Completing the square for H₆⁵⁺ as a piece of the face-centred cubic lattice

Nuclei 1–6, each of charge 1, are fixed at (0,0,0), (0,2,0), (1,1,0), (2,1,1), (3,0,1) and (3,2,1), in units of 1.5/√2. An electron in ℝ³, at distances r₁, …, r₆ from them, has H = −½Δ − 1/r₁ − … − 1/r₆ in atomic units. We bound its ground energy E from below by an inequality that holds point by point.

Bounds are rounded outwards (lower ones down, upper ones up). Gaps, and the percentages of them closed, come from the printed numbers.

For any real vector field F, ‖∇ψ + Fψ‖² ≥ 0 shows that E is at least the infimum of W = V + ½div F − ½|F|², V being H's potential. With unit vectors uᵢ pointing away from the nuclei, div uᵢ = 2/rᵢ. So F = u₁ + u₂ + u₃ + u₄ + u₅ + u₆ cancels V exactly, but reaches |F| = 6 far away and proves only E ≥ −18.

The point group C₂h makes the sites within {1,2,5,6} and {3,4} equivalent. The distances are
site | to 1 | to 2 | to 3 | to 4 | to 5 | to 6
1 | 0 | 2.12 | 1.5 | 2.60 | 3.35 | 3.97
3 | 1.5 | 1.5 | 0 | 1.5 | 2.60 | 2.60

Keep those cusps but let F = Σ fᵢuᵢ weaken with tᵢ = rᵢ/(rᵢ + 2). Then V + ½div F = Σ [(fᵢ − Zᵢ)/rᵢ + ½uᵢ·∇fᵢ], Zᵢ being the charges. Tuning the coefficients, and then searching among round ones nearby, gives
f₁ = 1 − 2.8t₁ − 4.3t₁² + 0.5t₁t₂ + t₁t₃ + 0.2t₁t₄ + 1.4t₁t₅ − 0.2t₁t₆,
f₃ = 1 − 1.2t₃ − 0.4t₃² + 2.9t₃(t₁+t₂) + 2.6t₃t₄ − 0.1t₃(t₅+t₆),
and the others by symmetry. Far away every t is 1, so Σ fᵢ = 4×(−3.2) + 2×7.6 = 2.4 and W = −2.88. At some nearer points, in floating point, with W from the two rounded columns before it:
point | all tᵢ | all fᵢ | V + ½div F | ½F² | W
centroid | 0.50 0.50 0.27 0.27 0.50 0.50 | −0.88 −0.88 1.60 1.60 −0.88 −0.88 | −3.025 | 0.000 | −3.025
midway 1–3 | 0.27 0.46 0.27 0.50 0.59 0.62 | 0.27 −0.60 1.54 2.37 −1.48 −1.50 | −2.910 | 0.239 | −3.149
midway 1–2 | 0.35 0.35 0.35 0.54 0.64 0.64 | −0.004 −0.004 1.68 2.69 −1.67 −1.67 | −2.693 | 0.573 | −3.266
midway 1–4 | 0.39 0.50 0.27 0.39 0.53 0.57 | −0.29 −0.84 1.60 1.97 −1.06 −1.27 | −2.852 | 0.551 | −3.403
midway 1–5 | 0.46 0.57 0.39 0.39 0.46 0.57 | −0.59 −1.22 2.01 2.01 −0.59 −1.22 | −2.549 | 0.931 | −3.480
At a nucleus W stays finite, but can depend on the direction of approach: −3.05 ± 0.33 at 1 and −3.33 ± 0.09 at 3. The lowest value that a search finds is −3.491, at the distances 2.8, 2.8, 1.5, 0.78, 1.4, 1.4 from the nuclei. Points prove nothing between them, so interval arithmetic covers space, up to symmetry, with about 200000 boxes, and proves W ≥ −3.5 in all of them and beyond. Hence E ≥ −3.5.

W is concave in the coefficients, so tuning them is a convex problem. The proved floors below come from unrounded coefficients, tuned with a penalty on their size and a margin far away to spare boxes; the last column is the optimum without those, on sample points and uncertified. If ten million boxes give no proof, the penalty is raised, and the table counts only the last try. Gaps are measured from the top of −3.3270 ≤ E ≤ −3.3226, which 13 Sturmian shells give in 2.3 s.
terms in fᵢ | coefficients | E ≥ | gap/(−E) | boxes | time | optimum
tᵢ | 2 | −4.58 | 38% | 3000 | 0.9 s | −4.56
up to tᵢ² | 4 | −4.33 | 30% | 20000 | 0.3 s | −4.30
up to tᵢ⁴ | 8 | −3.77 | 13% | 90000 | 0.8 s | −3.71
up to tᵢ², tᵢtⱼ | 12 | −3.45 | 3.8% | 700000 | 6.1 s | −3.44
up to tᵢ³, tᵢtⱼ | 14 | −3.44 | 3.5% | 900000 | 7.2 s | −3.43
up to tᵢ⁴, tᵢtⱼ, tᵢ²tⱼ, tᵢtⱼ² | 32 | −3.368 | 1.4% | 4000000 | 31 s | −3.355

From the optimum −4.30, two more powers of tᵢ close 60% of the gap, and the products tᵢtⱼ instead close 88%. Leaving out one product and its symmetric partners lowers the optimum −3.44 to −3.48 for t₁t₃ (1.5 apart), −3.47 for t₁t₄ (2.60 apart) and −3.47 for t₁t₆ (3.97 apart), but widens the fourth row's optimal gap by under a fifth for t₁t₂ (2.12 apart), t₁t₅ (3.35 apart) or t₃t₄ (1.5 apart).